A ring of 24 squares around 1/2 of a flux quantum

· A B C D · · ·
E F G ○ H · · ·
I J ○ ○ K L M N
O P Q R S T U ·
V W · · · · · ·
X · · · · · · ·

A flux f = 1/2 threads the hole ○, and the lettered unit squares are field-free, with Neumann walls. Bound the lowest eigenvalue λ₁ of the continuum magnetic Laplacian.

Bounds, including those on the difference between two levels, are rounded outwards (lower ones down, upper ones up). Gaps and that difference come from the printed bounds.

For an upper bound, let ψ have constant modulus, and let its phase change only across the strips from the hole to the outside: C, H, Q and R of length 1; BG and IJ of length 2; EFG of length 3; KLMN of length 4. They cross at right angles in G, and add like resistors, to Σ1/length = 67/12, so λ₁ ≤ π²/(24×67/12) ≤ 0.0737.

From below, split ψ into its means on the squares and a remainder, which costs at least π². That gives 1/λ₁ ≤ 1/a + 1/π², where a is the lowest level of the squares' graph Laplacian, with the phase π on PQ. Less 0.0321, that matrix has these Gaussian pivots:

square | neighbours | diagonal | pivot
A | B F | 1.9679 | 1.968
B | A C G | 2.9679 | 2.460
C | B D | 1.9679 | 1.561
D | C H | 1.9679 | 1.327
E | F I | 1.9679 | 1.968
F | A E G J | 3.9679 | 2.806
G | B F | 1.9679 | 0.815
H | D K | 1.9679 | 1.139
I | E J O | 2.9679 | 2.294
J | F I P | 2.9679 | 1.562
K | H L S | 2.9679 | 2.063
L | K M T | 2.9679 | 2.483
M | L N U | 2.9679 | 2.565
N | M | 0.9679 | 0.578
O | I P V | 2.9679 | 2.312
P | J O Q W | 3.9679 | 2.497
Q | P R | 1.9679 | 1.567
R | Q S | 1.9679 | 1.330
S | K R T | 2.9679 | 1.647
T | L S U | 2.9679 | 1.522
U | M T | 1.9679 | 0.095
V | O W X | 2.9679 | 2.338
W | P V | 1.9679 | 0.603
X | V | 0.9679 | 0.00074

All 24 are positive, so a > 0.0321 and λ₁ ≥ 0.0319. On Crouzeix–Raviart triangles of diameter h:

h | edges | Liu's bound | linear Ritz | gap/Ritz | time
1 | 162 | 0.0354 | 0.0446 | 21% | 30 ms
1/2 | 612 | 0.0376 | 0.0413 | 9.0% | 50 ms
1/4 | 2376 | 0.0386 | 0.0401 | 3.7% | 0.1 s
1/8 | 9360 | 0.03901 | 0.03959 | 1.5% | 0.5 s

Given Liu's bound on a higher level, Lehmann–Goerisch with quartic elements encloses two.

f | graph bound | given | λ₁ | λ₂ | strips' bound
1/16 | 0.000638 | λ₃ ≥ 0.26 | 0.0007696 to 0.0007697 | 0.1073 to 0.1074 | π²/8576 ≤ 0.00116
1/8 | 0.00253 | λ₃ ≥ 0.262 | 0.003065 to 0.003066 | 0.1030 to 0.1031 | π²/2144 ≤ 0.00461
1/4 | 0.00997 | λ₃ ≥ 0.266 | 0.01202 to 0.01204 | 0.08765 to 0.08767 | π²/536 ≤ 0.0185
3/8 | 0.0214 | λ₃ ≥ 0.269 | 0.02603 to 0.02604 | 0.06777 to 0.06778 | 9π²/2144 ≤ 0.0415
7/16 | 0.0280 | λ₃ ≥ 0.27 | 0.03408 to 0.03409 | 0.05801 to 0.05802 | 49π²/8576 ≤ 0.0564
1/2 | 0.0319 | λ₃ ≥ 0.271 | 0.03929 to 0.03930 | 0.05221 to 0.05222 | π²/134 ≤ 0.0737

At f = 1/2 they avoid crossing by 0.0129 to 0.0130, and the lower quartic state has these probabilities, in percent and uncertified:

  · 4.1 2.9 1.0 0.1   ·   ·   ·
5.9 5.0 3.8   ○ 0.3   ·   ·   ·
6.6 6.1   ○   ○ 1.5 2.0 2.5 2.7
7.3 6.9 5.6 3.9 2.7 2.4 2.5   ·
8.0 7.6   ·   ·   ·   ·   ·   ·
8.6   ·   ·   ·   ·   ·   ·   ·